BC¹⁰⁺ at a bond length of 0.2: bounding the mean distance from the nucleus of charge 5 from both sides by a moment bootstrap

An electron moves around two fixed nuclei on the z axis: A, of charge 6, at z = −0.1, and B, of charge 5, at z = 0.1. Its distances are a from A and b from B. E is the ground-state energy. In atomic units, without the constant Coulomb energy between A and B,
  H = −∇²/2 + V, with V = −6/a − 5/b.
Take it as known from a trial state that E ≤ −42.6788. The trial state's other means are not bounds, however. The task is to bound the mean distance from the nucleus of charge 5 in the exact state, without a basis set.

Use the prolate spheroidal coordinates λ = 5(a + b) and μ = 5(a − b), and let p = λ² − μ², so that λ ≥ 1, −1 ≤ μ ≤ 1 and V = 10μ/p − 110λ/p. The lowest state is unique and has no nodes, so it is a function of λ and μ. With Δ = ∇²,
  |∇λ|² = 100(λ² − 1)/p, |∇μ|² = 100(1 − μ²)/p, ∇λ·∇μ = 0, Δλ = 200λ/p, Δμ = −200μ/p.
The quantity to bound is the mean of O = λ/10 − μ/10. In the trial state, which comes from a large variational calculation, this mean is about 0.223 (computed).

Let ψ be the lowest state, ⟨X⟩ the mean of X with weight |ψ|², and g = ∇ ln ψ. For any function f, ⟨f(H − E)⟩ = 0, which after integrating by parts reads
  ⟨f|g|²/2 + f(V − E) − Δf/4⟩ = 0.
For any vector field Y, integrating by parts gives
  ⟨Y·g + div Y/2⟩ = 0,
where div(h∇v) = ∇h·∇v + hΔv. Here Y and ∇f must stay bounded near the charges, have no jumps, and grow at most like a power, so that no boundary term is left. The bootstrap keeps a few of these identities, forgets that they come from a wave function, and allows any probability distribution of the configuration and of g that satisfies them. The bound is the most extreme mean of any allowed distribution. An identity that this distribution already satisfies can't improve it alone. One that it violates may not either, if other distributions tie with it. To prove a bound, add the identities with multipliers, so that f and Y become sums. Completing the square in g gives
  ⟨f(V − E) − Δf/4 + div Y/2 − |Y|²/(2f)⟩ ≤ 0, provided that f ≥ 0.
As f ≥ 0, this stays true with E raised to −42.6788. Call the function in these brackets U. Then if O + U ≥ C everywhere, ⟨O⟩ ≥ C, and if O − U ≤ C everywhere, ⟨O⟩ ≤ C. “Proved” means that this was verified rigorously for all configurations by Bernstein subdivision. Proved bounds are rounded outwards. Limits are for ε → 0⁺, and a vanishing probability can still add to a mean that is large there. The distributions are rounded, so they meet even the kept identities only to within about 3% of their terms.

Each round scans a list of 26 simple identities for single additions, taking each f with its matching Y. It also looks for groups, by adding all the identities up to some degree and, if they gain, dropping the least useful in turn. It sets aside additions that gain too little, are numerically doubtful, or would bring more than 6 new identities or 14 in all. Of the rest it keeps the one with the largest estimate of ln(old gap/new gap)/(n + 1), even if another has a better bound. Here n is the number of identities added, and the gap is to the trial state's mean of O. Any other additions shown are picked afterwards, and only if their bounds are worse and don't nearly tie. The tests on the distributions also come afterwards, and play no part in the choice.

First the lower bound. Start with (1) and (2):
  (1) f = 1: ⟨|g|²⟩/2 + 10⟨μ/p⟩ − 110⟨λ/p⟩ − E = 0.
  (2) Y = ∇λ: ⟨∇λ·g⟩ + 100⟨λ/p⟩ = 0.
With f = 0.0006 and Y = 0.0009∇λ, ⟨O⟩ ≥ 0.039 is proved.
The allowed distribution with the smallest ⟨O⟩ is about this one (computed), which no wave function has:
  probability 1 at λ = 1.39, μ = 1 (on the axis, 0.039 from B), with g = −1.5∇λ

Round 1. Some of the candidate identities, tested on this distribution with E = −42.6788:
  (3) Y = μ∇μ: ⟨μ∇μ·g⟩ + 50⟨1/p⟩ − 150⟨μ²/p⟩ = 0.
    Here the left side is 0 + 54 − 161 ≈ −107.
  (4) f = μ: ⟨μ|g|²⟩/2 + 50⟨μ/p⟩ − 110⟨λμ/p⟩ + 10⟨μ²/p⟩ − E⟨μ⟩ = 0.
    Here the left side is 113 + 54 − 164 + 11 + 43 ≈ 57.
  (5) Y = μ∇λ: ⟨μ∇λ·g⟩ + 100⟨λμ/p⟩ = 0.
    Here the left side is −150 + 149 ≈ −1.
Adding identities to those kept so far would give (computed):
  (3): ⟨O⟩ ≥ 0.137
  (4) and (5): ⟨O⟩ ≥ 0.071
  (5): no gain (meaning under about 1% of what is left to gain)
Keep (3). With f = 0.022 and Y = 0.02∇λ − 0.007μ∇μ, ⟨O⟩ ≥ 0.134 is proved.
The allowed distribution with the smallest ⟨O⟩ is about this one (computed), which no wave function has:
  probability 0.88 at λ = 1.81, μ = 0.54 (0.13 from B), with g = −0.909∇λ + 0.17∇μ
  probability 0.12 at λ = 1.32, μ = −0.79 (0.053 from A), with g = −0.909∇λ − 0.25∇μ

Round 2. Some of the candidate identities, tested on this distribution with E = −42.6788:
  (4) as above.
    Here the left side is 12.4 + 3.7 − 19.4 + 1.5 + 16.2 ≈ 14.4.
  (6) f = λ: ⟨λ|g|²⟩/2 − 50⟨λ/p⟩ − 110⟨λ²/p⟩ + 10⟨λμ/p⟩ − E⟨λ⟩ = 0.
    Here the left side is 55 − 34 − 127 + 2 + 75 ≈ −29.
  (7) Y = λ∇λ: ⟨λ∇λ·g⟩ + 150⟨λ²/p⟩ − 50⟨1/p⟩ = 0.
    Here the left side is −120 + 173 − 20 ≈ 33.
  (8) Y = μ²∇μ: ⟨μ²∇μ·g⟩ + 100⟨μ/p⟩ − 200⟨μ³/p⟩ = 0.
    Here the left side is 0.41 + 7.45 + 1.30 ≈ 9.16.
  (9) f = μ²: ⟨μ²|g|²⟩/2 − 50⟨1/p⟩ + 150⟨μ²/p⟩ − 110⟨λμ²/p⟩ + 10⟨μ³/p⟩ − E⟨μ²⟩ = 0.
    Here the left side is 10.3 − 20.1 + 22.9 − 26.8 − 0.06 + 14.1 ≈ 0.3.
  (10) Y = μ²∇λ: ⟨μ²∇λ·g⟩ + 100⟨λμ²/p⟩ = 0.
    Here the left side is −22.3 + 24.4 ≈ 2.1.
  (5) as above.
    Here the left side is −27.2 + 17.6 ≈ −9.6.
  (11) Y = ∇μ: ⟨∇μ·g⟩ − 100⟨μ/p⟩ = 0.
    Here the left side is 2.54 − 7.45 ≈ −4.91.
Adding identities to those kept so far would give (computed):
  (4), (6) and (7): ⟨O⟩ ≥ 0.183
  (8): ⟨O⟩ ≥ 0.138
  (9) and (10): ⟨O⟩ ≥ 0.139
  (5): ⟨O⟩ ≥ 0.142
  (11): ⟨O⟩ ≥ 0.139
Keep (4), (6) and (7). Leaving one of them out would give, for example (computed):
  (4) and (6) alone: ⟨O⟩ ≥ 0.155
  (6) and (7) alone: ⟨O⟩ ≥ 0.158
With f = 0.0144 + 0.00168λ + 0.0013μ and Y = (0.0128 + 0.0024λ)∇λ − 0.005μ∇μ, ⟨O⟩ ≥ 0.181 is proved.
The allowed distribution with the smallest ⟨O⟩ is about this one (computed), which no wave function has:
  probability 0.65 at λ = 1.64, μ = 0.48 (0.12 from B), with g = −0.941∇λ + 0.13∇μ
  probability 0.19 at λ = 1.9, μ = −1 (on the axis, 0.090 from A), with g = −1.07∇λ − 0.31∇μ
  probability 0.16 at λ = 1.35, μ = −0.46 (0.089 from A), with g = −0.998∇λ − 0.14∇μ
  probability 0.23ε at λ = 1/ε + 1, μ = 0 (far away, in the midplane), with g = −1.43∇λ

Round 3. Some of the candidate identities, tested on this distribution with E = −42.6788:
  (8) as above.
    Here the left side is 0.4 + 0.8 + 10.6 ≈ 11.8.
  (12) f = λ²: ⟨λ²|g|²⟩/2 + 50⟨1/p⟩ − 150⟨λ²/p⟩ − 110⟨λ³/p⟩ + 10⟨λ²μ/p⟩ − E⟨λ²⟩ = 0.
    Here the left side tends to +∞.
  (5) as above.
    Here the left side is 3.91 + 0.81 ≈ 4.72.
  (13) Y = λ²∇λ: ⟨λ²∇λ·g⟩ + 200⟨λ³/p⟩ − 100⟨λ/p⟩ = 0.
    Here the left side tends to −∞.
  (11) as above.
    Here the left side is 1.55 − 0.84 ≈ 0.71.
Adding identities to those kept so far would give (computed):
  (8): ⟨O⟩ ≥ 0.184
  (5): ⟨O⟩ ≥ 0.184
  (12) and (13): ⟨O⟩ ≥ 0.198
  (11): no gain
Keep (12) and (13). Leaving one of them out would give, for example (computed):
  (12) alone: ⟨O⟩ ≥ 0.197
With f = 0.021355 − 0.0022λ + 0.00156μ + 0.0001λ² and Y = (0.01604 − 0.00008λ²)∇λ − 0.0052μ∇μ, ⟨O⟩ ≥ 0.197 is proved.

Round 4. Some of the candidate identities:
  (14) Y = λ²∇μ: ⟨λ²∇μ·g⟩ − 100⟨λ²μ/p⟩ = 0.
  (15) Y = λμ∇λ: ⟨λμ∇λ·g⟩ + 150⟨λ²μ/p⟩ − 50⟨μ/p⟩ = 0.
Adding identities to those kept so far would give (computed):
  (14): ⟨O⟩ ≥ 0.1990
  (15): ⟨O⟩ ≥ 0.2066
  (5): ⟨O⟩ ≥ 0.1985
  (11): ⟨O⟩ ≥ 0.2029
Keep (15). With f = 0.01732 − 0.00392λ + 0.00243μ + 0.00026λ² and Y = (0.0116 − 0.0012λ + 0.000002λ² + 0.0004λμ)∇λ − 0.0031μ∇μ, ⟨O⟩ ≥ 0.2062 is proved.

Now the upper bound. Start with (1) and (2).
No bound is found with these alone, so the search first adds (3) and (6).
With f = 0.001 + 0.00235λ and Y = 0.004∇λ − 0.004μ∇μ, ⟨O⟩ ≤ 0.344 is proved.
The allowed distribution with the largest ⟨O⟩ is about this one (computed), which no wave function has:
  probability 0.78 at λ = 1.79, μ = −0.63 (0.12 from A), with g = −0.768∇λ − 0.484∇μ
  probability 0.22 at λ = 3.3, μ = −1 (on the axis, 0.23 from A), with g = −0.457∇λ − 0.457∇μ
  probability 0.54ε at λ = 1/ε + 1, μ = 0 (far away, in the midplane), with g = 0

Round 1. Some of the candidate identities, tested on this distribution with E = −42.6788:
  (11) as above.
    Here the left side is −8.1 + 19.7 ≈ 11.6.
  (4) as above.
    Here the left side is −14.9 − 9.9 + 42.5 + 1.3 − 30.4 ≈ −11.4.
  (5) as above.
    Here the left side is 39.7 − 38.7 ≈ 1.0.
  (16) Y = λ∇μ: ⟨λ∇μ·g⟩ − 100⟨λμ/p⟩ = 0.
    Here the left side is −14.5 + 38.7 ≈ 24.2.
  (7) as above.
    Here the left side is −117 + 170 − 15 ≈ 38.
  (9) as above.
    Here the left side is 10.2 − 15.0 + 19.9 − 29.8 − 0.9 + 22.6 ≈ 7.0.
  (10) as above.
    Here the left side is −28.7 + 27.1 ≈ −1.6.
Adding identities to those kept so far would give (computed):
  (11): ⟨O⟩ ≤ 0.312
  (4), (5), (7) and (16): ⟨O⟩ ≤ 0.238
  (9) and (10): ⟨O⟩ ≤ 0.326
Keep (4), (5), (7) and (16). Leaving one of them out would give, for example (computed):
  (4), (5) and (16) alone: ⟨O⟩ ≤ 0.274
  (4), (5) and (7) alone: ⟨O⟩ ≤ 0.258
With f = 0.00341 + 0.00463λ − 0.00385μ and Y = (0.0055 + 0.003λ − 0.0019μ)∇λ + (0.0012λ − 0.00405μ)∇μ, ⟨O⟩ ≤ 0.2386 is proved.

Round 2. Some of the candidate identities:
  (17) f = λ³: ⟨λ³|g|²⟩/2 + 150⟨λ/p⟩ − 300⟨λ³/p⟩ − 110⟨λ⁴/p⟩ + 10⟨λ³μ/p⟩ − E⟨λ³⟩ = 0.
  (18) Y = λ³∇λ: ⟨λ³∇λ·g⟩ + 250⟨λ⁴/p⟩ − 150⟨λ²/p⟩ = 0.
Adding identities to those kept so far would give (computed):
  (17) and (18): ⟨O⟩ ≤ 0.2321
  (11): ⟨O⟩ ≤ 0.2347
  (10): ⟨O⟩ ≤ 0.2376
Keep (17) and (18). Leaving one of them out would give, for example (computed):
  (17) alone: ⟨O⟩ ≤ 0.2331
With f = 0.01764 + 0.0021λ − 0.00395μ + 0.000076λ³ and Y = (0.0153 + 0.0016λ − 0.0024μ + 0.00007λ³)∇λ + (0.002λ − 0.00684μ)∇μ, ⟨O⟩ ≤ 0.2325 is proved.
The allowed distribution with the largest ⟨O⟩ is about this one (computed), which no wave function has:
  probability 0.57 at λ = 1.7, μ = −0.56 (0.11 from A), with g = −0.828∇λ − 0.304∇μ
  probability 0.18 at λ = 3.8, μ = 1 (on the axis, 0.28 from B), with g = −0.883∇λ − 0.029∇μ
  probability 0.13 at λ = 3.04, μ = −0.62 (0.24 from A), with g = −0.826∇λ − 0.361∇μ
  probability 0.12 at λ = 1.12, μ = 0.67 (0.045 from B), with g = −0.893∇λ + 0.13∇μ
  probability 0.36ε³ at λ = 1/ε + 1, μ = 1 (far away, on the axis, on the side of B), with g = −0.921∇λ

Round 3. Some of the candidate identities, tested on this distribution with E = −42.6788:
  (11) as above.
    Here the left side is −3.88 + 1.98 ≈ −1.90.
  (15) as above.
    Here the left side is −11.1 − 18.5 + 1.0 ≈ −28.6.
  (9) as above.
    Here the left side is 14.1 − 19.9 + 23.3 − 28.7 + 0.2 + 19.7 ≈ 8.7.
  (10) as above.
    Here the left side is −32.1 + 26.1 ≈ −6.0.
  (19) f = λμ: ⟨λμ|g|²⟩/2 + 10⟨λμ²/p⟩ − 110⟨λ²μ/p⟩ − E⟨λμ⟩ = 0.
    Here the left side is 5.6 + 2.6 + 13.6 − 0.6 ≈ 21.2.
Adding identities to those kept so far would give (computed):
  (11): ⟨O⟩ ≤ 0.2300
  (15): ⟨O⟩ ≤ 0.2300
  (9) and (10): ⟨O⟩ ≤ 0.2273
  (15) and (19): ⟨O⟩ ≤ 0.2292
Keep (9) and (10). Leaving one of them out would give, for example (computed):
  (10) alone: ⟨O⟩ ≤ 0.2310
  (9) alone: ⟨O⟩ ≤ 0.2298
With f = 0.016573 + 0.0032λ − 0.0037μ + 0.0014μ² + 0.000076λ³ and Y = (0.01485 + 0.0026λ − 0.0022μ + 0.001μ² + 0.00007λ³)∇λ + (0.0021λ − 0.00571μ)∇μ, ⟨O⟩ ≤ 0.2275 is proved.
The allowed distribution with the largest ⟨O⟩ is about this one (computed), which no wave function has:
  probability 0.369 at λ = 1.49, μ = −0.37 (0.11 from A), with g = −0.86∇λ − 0.23∇μ
  probability 0.31 at λ = 3.23, μ = −0.35 (0.29 from A), with g = −0.857∇λ − 0.284∇μ
  probability 0.15 at λ = 1.24, μ = 0.62 (0.062 from B), with g = −0.91∇λ + 0.049∇μ
  probability 0.1 at λ = 3.2, μ = 1 (on the axis, 0.22 from B), with g = −0.899∇λ − 0.037∇μ
  probability 0.066 at λ = 1.49, μ = −1 (on the axis, 0.049 from A), with g = −0.83∇λ − 0.331∇μ
  probability 0.005 at λ = 1.7, μ = 1 (on the axis, 0.070 from B), with g = −0.917∇λ + 0.11∇μ
  probability ε³ at λ = 1/ε + 1, μ = 0 (far away, in the midplane), with g = −0.921∇λ

Round 4. Some of the candidate identities, tested on this distribution with E = −42.6788:
  (14) as above.
    Here the left side is −15.0 + 13.3 ≈ −1.7.
  (19) as above.
    Here the left side is −4.4 + 2.3 + 14.6 − 8.9 ≈ 3.6.
  (15) as above.
    Here the left side is 11.4 − 19.9 + 1.8 ≈ −6.7.
  (20) f = λμ²: ⟨λμ²|g|²⟩/2 − 50⟨λ/p⟩ + 100⟨λμ²/p⟩ − 110⟨λ²μ²/p⟩ + 10⟨λμ³/p⟩ − E⟨λμ²⟩ = 0.
    Here the left side is 23.9 − 32.1 + 23.0 − 44.8 − 0.2 + 29.7 ≈ −0.5.
  (21) Y = λμ²∇λ: ⟨λμ²∇λ·g⟩ + 150⟨λ²μ²/p⟩ − 50⟨μ²/p⟩ = 0.
    Here the left side is −54.2 + 61.2 − 7.3 ≈ −0.3.
  (11) as above.
    Here the left side is −3.87 + 3.60 ≈ −0.27.
Adding identities to those kept so far would give (computed):
  (14): ⟨O⟩ ≤ 0.2269
  (15) and (19): ⟨O⟩ ≤ 0.2264
  (20) and (21): ⟨O⟩ ≤ 0.2273
  (11): ⟨O⟩ ≤ 0.2273
Keep (15) and (19). Leaving one of them out would give, for example (computed):
  (15) alone: ⟨O⟩ ≤ 0.2272
  (19) alone: ⟨O⟩ ≤ 0.2273
With f = 0.014622 + 0.00294λ − 0.003μ − 0.00055λμ + 0.00115μ² + 0.000076λ³ and Y = (0.01319 + 0.0023λ − 0.0018μ − 0.0005λμ + 0.0008μ² + 0.00007λ³)∇λ + (0.0019λ − 0.00527μ)∇μ, ⟨O⟩ ≤ 0.2266 is proved.

Together, 0.2062 ≤ ⟨O⟩ ≤ 0.2266.